Concavity in a coupling for two bosons and an impurity on a square

The bonds ⟨ij⟩ are 1–2, 1–4, 2–3, 3–4. Two bosons hop with amplitude −t and an impurity with −t′. Two bosons on one site have energy U, and each boson on the impurity's site adds V. Bound the lowest eigenvalue E(V) over the whole range given, and at its midpoint the ground-state mean O of dH/dV, which is the number of bosons on the impurity's site.
  (a) t = 1; t′ = 2; U = 3; −7 ≤ V ≤ −1
  (b) t = 3; t′ = 4; U = 6; 1 ≤ V ≤ 5
  (c) t = 2; t′ = 2; U = 6; −2 ≤ V ≤ 4

Bounds are rounded outwards (lower ones down, upper ones up). Percentages come from the rounded numbers as printed.

(a) Let ψ depend on the particles' sites, in the order named. No off-diagonal element is positive, so by Perron–Frobenius some ground state is nonnegative and has every symmetry. Up to the site permutations (1 2 3 4) and (1 3), and exchanging the bosons, the amplitudes (with their weights) are ψ₁ on [1,1,1] (4), ψ₂ on [1,1,2] (8), ψ₃ on [1,1,3] (4), ψ₄ on [1,2,1] (16), ψ₅ on [1,2,3] (16), ψ₆ on [1,3,1] (8), ψ₇ on [1,3,2] (8). The weight w counts the configurations that share an amplitude. H is symmetric for the squared norm Σ wψ², and ⟨H⟩ = Σ wψ(Hψ)/Σ wψ². On the amplitudes, H acts as
  (Hψ)₁ = (3 + 2V)ψ₁ − 4ψ₂ − 4ψ₄
  (Hψ)₂ = −2ψ₁ + 3ψ₂ − 2ψ₃ − 2ψ₄ − 2ψ₅
  (Hψ)₃ = −4ψ₂ + 3ψ₃ − 4ψ₅
  (Hψ)₄ = −ψ₁ − ψ₂ + (−2 + V)ψ₄ − 2ψ₅ − ψ₆ − ψ₇
  (Hψ)₅ = −ψ₂ − ψ₃ − 2ψ₄ − 2ψ₅ − ψ₆ − ψ₇
  (Hψ)₆ = −2ψ₄ − 2ψ₅ + Vψ₆ − 4ψ₇
  (Hψ)₇ = −2ψ₄ − 2ψ₅ − 4ψ₆

For any positive ψ, the lowest level is a weighted average of the entry-by-entry ratios Hψ/ψ, as the overlap of ψ with that nonnegative ground state shows. So the least ratio is a lower bound (Barta). Barta's bound at the two ends:
  at V = −7, ψ = (54, 11, 5, 23, 8, 15, 9) gives Hψ = (−730, −147, −61, −312, −102, −203, −122) and E ≥ −312/23 ≥ −13.57
  at V = −1, ψ = (38, 31, 29, 55, 47, 60, 55) gives Hψ = (−306, −245, −225, −443, −379, −484, −444) and E ≥ −444/55 ≥ −8.08
A minimum of linear functions is concave, so in between E lies above the chord through these bounds: E ≥ −7.165 + 0.915V.

The trial state (15, 6, 4, 13, 7, 12, 9) gives
  E ≤ [−1860 − 2880 − 640 − 17056 − 7952 − 7296 − 6336 + (1800 + 2704 + 1152)V]/(900 + 288 + 64 + 2704 + 784 + 1152 + 648) = (−44020 + 5656V)/6540,
so −10.825 ≤ E(−4) ≤ −10.19. The midpoint's ground state is a trial state at both ends, so E(midpoint ± s) ≤ E(midpoint) ± sO. Thus (−8.08 + 10.19)/3 ≤ O ≤ (−10.19 + 13.57)/3, or 0.703 ≤ O ≤ 1.127. Numerically (uncertified) E(−4) ≈ −10.193 and O ≈ 0.869, so the range is 49% of |O|.

(b) Now
  (Hψ)₁ = (6 + 2V)ψ₁ − 8ψ₂ − 12ψ₄
  (Hψ)₂ = −4ψ₁ + 6ψ₂ − 4ψ₃ − 6ψ₄ − 6ψ₅
  (Hψ)₃ = −8ψ₂ + 6ψ₃ − 12ψ₅
  (Hψ)₄ = −3ψ₁ − 3ψ₂ + (−4 + V)ψ₄ − 4ψ₅ − 3ψ₆ − 3ψ₇
  (Hψ)₅ = −3ψ₂ − 3ψ₃ − 4ψ₄ − 4ψ₅ − 3ψ₆ − 3ψ₇
  (Hψ)₆ = −6ψ₄ − 6ψ₅ + Vψ₆ − 8ψ₇
  (Hψ)₇ = −6ψ₄ − 6ψ₅ − 8ψ₆

Barta's bound at the two ends:
  at V = 1, ψ = (30, 33, 34, 44, 47, 49, 51) gives Hψ = (−552, −604, −624, −809, −865, −905, −938) and E ≥ −905/49 ≥ −18.47
  at V = 5, ψ = (21, 32, 37, 35, 48, 41, 49) gives Hψ = (−340, −538, −610, −586, −809, −685, −826) and E ≥ −118/7 ≥ −16.86
The chord gives E ≥ −18.8725 + 0.4025V.

The trial state (7, 9, 10, 11, 13, 13, 14) gives
  E ≤ [−4536 − 11376 − 6720 − 39600 − 48672 − 26624 − 27776 + (392 + 1936 + 1352)V]/(196 + 648 + 400 + 1936 + 2704 + 1352 + 1568) = (−165304 + 3680V)/8804,
so −17.665 ≤ E(3) ≤ −17.52. The ends then give (−16.86 + 17.52)/2 ≤ O ≤ (−17.52 + 18.47)/2, or 0.330 ≤ O ≤ 0.475. Numerically E(3) ≈ −17.531 and O ≈ 0.403, so the range is 36% of |O|.

(c) Now
  (Hψ)₁ = (6 + 2V)ψ₁ − 4ψ₂ − 8ψ₄
  (Hψ)₂ = −2ψ₁ + 6ψ₂ − 2ψ₃ − 4ψ₄ − 4ψ₅
  (Hψ)₃ = −4ψ₂ + 6ψ₃ − 8ψ₅
  (Hψ)₄ = −2ψ₁ − 2ψ₂ + (−2 + V)ψ₄ − 2ψ₅ − 2ψ₆ − 2ψ₇
  (Hψ)₅ = −2ψ₂ − 2ψ₃ − 2ψ₄ − 2ψ₅ − 2ψ₆ − 2ψ₇
  (Hψ)₆ = −4ψ₄ − 4ψ₅ + Vψ₆ − 4ψ₇
  (Hψ)₇ = −4ψ₄ − 4ψ₅ − 4ψ₆

Barta's bound at the two ends:
  at V = −2, ψ = (38, 28, 25, 53, 42, 57, 50) gives Hψ = (−460, −338, −298, −642, −510, −694, −608) and E ≥ −694/57 ≥ −12.18
  at V = 4, ψ = (18, 31, 37, 36, 55, 44, 57) gives Hψ = (−160, −288, −342, −338, −520, −416, −540) and E ≥ −180/19 ≥ −9.48
The chord gives E ≥ −11.28 + 0.45V.

The trial state (7, 8, 8, 12, 13, 14, 15) gives
  E ≤ [−2408 − 5248 − 2816 − 26496 − 29120 − 17920 − 18720 + (392 + 2304 + 1568)V]/(196 + 512 + 256 + 2304 + 2704 + 1568 + 1800) = (−102728 + 4264V)/9340,
so −10.830 ≤ E(1) ≤ −10.54. The ends then give (−9.48 + 10.54)/3 ≤ O ≤ (−10.54 + 12.18)/3, or 0.353 ≤ O ≤ 0.547. Numerically E(1) ≈ −10.545 and O ≈ 0.446, so the range is 43% of |O|.